Partition function of an Ising antiferromagnet on a small-world ring

Spins σ = ±1 on sites a to m have H = −ΣJσσ′ over 19 bonds.
J = −1: ab, ac, am, bc, bi, cd, ck, de, dl, ef, ej, fg, gh, gm, hi, ij, jk, kl, lm
Bound ln Z at kT = 2.

Bounds are rounded outwards (lower ones down, upper ones up), and the gaps between them come from the printed numbers.

As a trial state, keep only the tree ab, bi, cd, de, dl, ef, fg, gh, gm, hi, ij, kl. Correlations multiply along it, with t = tanh(1/2) = 0.4621, so the other bonds' J⟨σσ⟩ are: ac via bihgfed, −t⁸; am via bihg, t⁵; bc via ihgfed, t⁷; ck via dl, t³; ej via fghi, t⁵; jk via ihgfedl, −t⁸; lm via defg, t⁵. Gibbs–Bogoliubov adds (t³ + 3t⁵ + t⁷ − 2t⁸)/T to 13 ln 2 + 12 ln cosh(1/2), so ln Z ≥ 10.533. Retuning the tree's correlations gives 10.564, with dl moving most, to −0.61.

If a random tree contains each bond with probability ρ, then H is the mean of tree models with couplings J/ρ, and convexity bounds ln Z from above. With the two trees
ac, am, bc, bi, cd, ck, de, ef, fg, hi, ij, lm
ab, bi, cd, dl, ej, fg, gh, gm, hi, ij, jk, kl
equally likely, ln Z ≤ 13 ln 2 + 7 ln cosh(1) + 5 ln cosh(1/2) ≤ 12.648. Over all 10,620 spanning trees, ρ is the effective resistance: it runs from 154/295 on ac to about 0.73 on gh. The unrounded values give 12.457.

Any n sites can hold Σρ ≤ n − 1, and within that limit the best ρ evens out |J|/ρ. The densest part is the whole graph, with Σ|J| = 19 for twelve tree bonds. So ln Z ≤ 13 ln 2 + 12 ln cosh(19/24) ≤ 12.434, whatever the signs.

Splitting Z by the relative signs of some spins merges them into one, which feels the sum of their fields. Each line bounds one branch's ln Z with its own best ρ, after any constant ΣJσσ′/T among the merged spins.
a = b: field −2c − i − m; −1/2 + 12 ln 2 + ln cosh(1) + 10 ln cosh(4/5) ≤ 11.160
a = −b: field i − m; 1/2 + 12 ln 2 + 11 ln cosh(8/11) ≤ 11.502
a = b = g: field −2c − f − h − i − 2m; −1/2 + 11 ln 2 + 2 ln cosh(1) + 8 ln cosh(7/8) ≤ 10.7288
a = b = −g: field −2c + f + h − i; −1/2 + 11 ln 2 + ln cosh(1) + 8 ln cosh(13/16) + ln cosh(1/2) ≤ 10.0713
a = −b = g: field −f − h + i − 2m; 1/2 + 11 ln 2 + ln cosh(1) + 9 ln cosh(7/9) ≤ 11.0437
a = −b = −g: field f + h + i; 1/2 + 11 ln 2 + 2 ln cosh(3/4) + 7 ln cosh(5/7) + ln cosh(1/2) ≤ 10.4131
a = b = g = h: field −2c − f − 2i − 2m; −1 + 10 ln 2 + 3 ln cosh(1) + 6 ln cosh(11/12) ≤ 9.464
a = b = g = −h: field −2c − f − 2m; 10 ln 2 + 2 ln cosh(1) + 6 ln cosh(5/6) + ln cosh(1/2) ≤ 9.799
a = b = −g = h: field −2c + f − 2i; 10 ln 2 + 2 ln cosh(1) + 6 ln cosh(5/6) + ln cosh(1/2) ≤ 9.799
a = b = −g = −h: field −2c + f; −1 + 10 ln 2 + ln cosh(1) + 6 ln cosh(3/4) + 2 ln cosh(1/2) ≤ 8.156
a = −b = g = h: field −f − 2m; 10 ln 2 + ln cosh(1) + 7 ln cosh(5/7) + ln cosh(1/2) ≤ 9.138
a = −b = g = −h: field −f + 2i − 2m; 1 + 10 ln 2 + 2 ln cosh(1) + 7 ln cosh(11/14) ≤ 10.769
a = −b = −g = h: field f; 1 + 10 ln 2 + 5 ln cosh(7/10) + 4 ln cosh(1/2) ≤ 9.549
a = −b = −g = −h: field f + 2i; 10 ln 2 + ln cosh(1) + 7 ln cosh(5/7) + ln cosh(1/2) ≤ 9.138
The table sums Z over these branches and those of further splits, giving each its own retuned tree for the lower bound. The spins are picked greedily for the upper bound, in an untimed search. Gaps are relative to ln Z − 13 ln 2, which by enumeration is 2.170.
spins merged | ln Z ≥ | ln Z ≤ | gap | time
ab | 10.654 | 12.039 | 64% | 0.1 s
abg | 10.780 | 12.015 | 57% | 0.2 s
abgh | 10.861 | 11.795 | 43% | 0.3 s
abghf | 10.903 | 11.825 | 42% | 0.6 s
abghfj | 11.020 | 11.695 | 31% | 0.9 s
abghfjl | 11.134 | 11.553 | 19% | 1 s
abghfjld | 11.166 | 11.298 | 6.1% | 1 s

Of one ring of 3 bonds, that one is frustrated; of one ring of 4 bonds, none is frustrated. Enumeration gives the levels −15 (×2), −13 (×10), −11 (×46), −9 (×184), … and ln Z = 11.181. Bethe's choice ρ = 1 gives 11.293. At other temperatures, without branching, ln Z is bounded as follows.
T | tree ≥ | exact | reweighted ≤
8 | 9.10 | 9.16 | 9.25
4 | 9.38 | 9.58 | 9.93
1 | 16.18 | 16.58 | 20.19
1/2 | 30.77 | 30.79 | 38.72